An off-centre donor in a parabolic dot

The confinement has ω_x = 0.25, ω_y = 0.25 and ω_z = 0.25. In effective atomic units and without spin, H = ½p² + 0.03125x² + 0.03125y² + 0.03125(z − 1)² − 1/r. Enclose E, the lowest level with L_z = m = 1, in the 3D continuum.

Bounds, including intermediate ones, are rounded outwards (lower ones down, upper ones up). Gaps and percentages come from the printed numbers.

Expanded, H = H₀ − 1/r with H₀ = ½p² + 0.03125ρ² + 0.03125z² − 0.0625z + 0.03125, where ρ² = x² + y². Its transverse frequency is 0.25. Its spectrum in the sector starts at E₀ = 2·0.25 + 0.5·0.25 = 0.625.

Dropping the harmonic terms leaves the Coulomb level n = 2, so E ≥ −1/8. The tangent 0.03125ρ² ≥ 0.1899 − 0.28875/ρ² turns |m| = 1 into 0.65 and n into 1.65, so dropping the well in z, E ≥ 0.0062. Giving 0.26p² to the attraction puts its level n = 2 at −0.125/0.52. Then H₀ − 0.26p² starts at 0.625·√0.48 ≥ 0.4330. Together, E ≥ 0.1926. From above, the trial function r e^(−λr) with nℓ = 2p has ⟨H⟩ = 0.5λ² − 0.5λ + 0.03125 + (15/64)/λ², and λ = 0.99 gives E ≤ 0.2655.

To prove E ≥ ε, show that H − ε has no negative eigenvalue. For a share t of the kinetic energy, write H − ε = [t(p² + λ²)/2 − 1/r] + W. The bracket is diagonal in the Sturmians, which are Coulomb functions with the common exponent λ and ⟨1/r⟩ = 1. Its entries are tλn − 1, with n = radial nodes + ℓ + 1, so only the first few are negative. If W ≥ 0, then W ≥ WP(PWP)⁻¹PW for any projector P (Aronszajn), and with P on a few Sturmians that leaves a finite matrix. For one function φ, with w = ⟨s, Wφ⟩ on each Sturmian s, the determinant changes sign, so that one negative eigenvalue is lifted, if ⟨φ, Wφ⟩ + Σw²/(tλn − 1) < 0. Sturmians left out of a table have w = 0.

Take t = 0.423, λ = 1.1 and ε = 0.2182. Then H₀ − 0.2115p² starts at 0.625·√0.577 ≥ 0.47475. That is at least ε + tλ²/2 = 0.474115, so W ≥ 0. For the single Sturmian φ with nℓ = 2p,
  Wφ = [1.2694/r − 0.79195 + 0.03125ρ² + 0.03125z² − 0.0625z]φ.
The table has each operator's element between s and φ at λ = 1. By scaling, w is their sum with the weights −0.79195/1.1 ≈ −0.719955, 0.03125/1.1³ ≈ 0.0234786, 0.03125/1.1³ ≈ 0.0234786 and −0.0625/1.1² ≈ −0.0516529, plus 1.2694 for s = φ.
s (nℓ) | overlap | ρ² | z² | z | w | tλn − 1 | w²/(tλn − 1)
2p | 2 | 12 | 3 | 0 | 0.18167 | −0.0694 | −0.47556
3p | −1 | −18 | −9/2 | 0 | 0.19169 | 0.3959 | 0.092814
3d | 0 | 0 | 0 | 3 | −0.15496 | 0.3959 | 0.060653
4p | 0 | 18√10/5 | 9√10/10 | 0 | 0.33411 | 0.8612 | 0.12962
4d | 0 | 0 | 0 | −√6/2 | 0.063262 | 0.8612 | 0.0046471
4f | 0 | −8√15/5 | 8√15/5 | 0 | 0 | 0.8612 | 0
5p | 0 | −6√5/5 | −3√5/10 | 0 | −0.078750 | 1.3265 | 0.0046751
5f | 0 | 2√30/5 | −2√30/5 | 0 | 0 | 1.3265 | 0
The last column and ⟨φ, Wφ⟩ = 0.18167 add up to −0.0015 < 0. That lifts the bracket's only negative entry, so E ≥ 0.2182.

A mixture φ = Σ c·s does better, at t = 0.42, λ = 1.1 and ε = 0.22. Then H₀ − 0.21p² starts at 0.625·√0.58 ≥ 0.47598. That covers ε + tλ²/2 = 0.4741. With ⟨X⟩ for ⟨s, Xφ⟩ at λ = 1.1,
  w = ⟨s, Wφ⟩ = 0.638·n·c − 0.79375⟨1⟩ + 0.03125⟨ρ²⟩ + 0.03125⟨z²⟩ − 0.0625⟨z⟩.
s (nℓ) | c | ⟨1⟩ | ⟨ρ²⟩ | ⟨z²⟩ | ⟨z⟩ | w | tλn − 1 | w²/(tλn − 1)
2p | 15 | 28.182 | 140.21 | 35.052 | 2.4793 | 2.0925 | −0.076 | −57.613
3p | −1 | −14.9262 | −196.153 | −49.0381 | −3.71901 | 2.5039 | 0.386 | 16.242
3d | 1 | 2.7273 | 18.032 | 13.524 | 38.557 | −1.6745 | 0.386 | 7.2641
4p | −1 | −2.1990 | 80.905 | 20.226 | 2.3521 | 2.2068 | 0.848 | 5.7429
4d | 0 | −1.11340 | −22.0841 | −16.5630 | −12.5618 | 0.46115 | 0.848 | 0.25078
4f | 0 | 0 | −66.753 | 66.753 | 5.1213 | −0.32008 | 0.848 | 0.121
5p | 0 | 1.92847 | 41.1951 | 10.2988 | −0.554397 | 0.11311 | 1.31 | 0.00977
5d | 0 | 0 | 11.804 | 8.8533 | −6.4898 | 1.0512 | 1.31 | 0.84353
5f | 0 | 0 | 7.5841 | −7.5841 | −1.8107 | 0.11317 | 1.31 | 0.00978
6p | 0 | 0 | −45.267 | −11.317 | 0 | −1.7683 | 1.772 | 1.7646
6d | 0 | 0 | −2.4096 | −1.8072 | 2.9336 | −0.31513 | 1.772 | 0.0560
7p | 0 | 0 | 10.6676 | 2.66690 | 0 | 0.41670 | 2.234 | 0.0777
Here Σ cw = 25.00 and the last column sums to −25.23. Their total is negative, so E ≥ 0.22.

Now P takes all Sturmians with n ≤ N. The upper bound is Rayleigh–Ritz's in the same shells, with its own λ, and both are checked in interval arithmetic.
N | functions | λ | t | lower | upper | gap/binding | seconds, given λ
2 | 1 | 1.1 | 0.423 | 0.2183 | 0.266 | 0.12 | 0.03
3 | 3 | 1.5 | 0.2765 | 0.2205 | 0.233 | 0.031 | 0.03
4 | 6 | 1.8 | 0.2069 | 0.22128 | 0.2250 | 0.0092 | 0.03
6 | 15 | 1.8 | 0.2066 | 0.221979 | 0.22220 | 5.5e-4 | 0.05
8 | 28 | 1.8 | 0.2066 | 0.2220142 | 0.222031 | 4.2e-5 | 0.06
11 | 55 | 1.8 | 0.2065 | 0.22201898 | 0.222019435 | 1.1e-6 | 0.08
15 | 105 | 2.5 | 0.11 | 0.22201937030 | 0.22201937108 | 1.9e-9 | 0.06
The binding energy obeys 0.40298062892 ≤ E₀ − E ≤ 0.40298062970, and relative gaps use its lower end. The earlier lower bounds fall short of the best upper one by 86% (free atom), 54% (tangent), 7.3% (shared kinetic energy), 0.95% (one-function projection) and 0.50% (mixture). For a host like CdTe (mass 0.1, permittivity 10) the energy unit is 27.2 meV, so this level lies about 11.0 meV below E₀.

Perturbation theory from −1/8 adds 0.96875 at first order, and −10.3125 (ℓ = 1) and −39/128 (ℓ = 2) at second order. Its total, −9.77, is below the best lower bound by 2480% of the binding energy.

Keeping only the lowest angular momenta, at N = 8 and the same λ, with t searched afresh:
max ℓ | its weight in ψ at N = 15 (uncertified) | lower | upper
1 | 0.95492 | 0.2178 | 0.238
2 | 0.04400 | 0.221984 | 0.22269
3 | 0.00106 | 0.2220142 | 0.222047
4 | 1.8e-5 | 0.2220142 | 0.222031
5 | 2.3e-7 | 0.2220142 | 0.222031

The best Ritz function's moments (uncertified), with the first trial's in brackets, are ⟨1/r⟩ ≈ 0.455 (0.495), ⟨ρ²⟩ ≈ 5.73 (6.12), ⟨z²⟩ ≈ 1.74 (1.53) and ⟨z⟩ ≈ 0.517 (0).

Varying the offset, which leaves E₀ the same:
offset | binding at least | at most
0.1 | 0.41817 | 0.41819
0.6 | 0.41274 | 0.41277
1 | 0.40298 | 0.40299
1.3 | 0.39267 | 0.39271

The sector's lowest level of H + gz is concave in g, and its slope is the mean ⟨z⟩. So the chords between lower bounds at ±g and E ≤ 0.22201937108 enclose that mean.
g | lower at g | lower at −g | mean ≥ | ≤
0.02 | 0.23062700332 | 0.20988658692 | 0.43 | 0.61
0.002 | 0.22303534459 | 0.22096820712 | 0.507 | 0.526
0.0002 | 0.22212254779 | 0.22191584093 | 0.5158 | 0.5177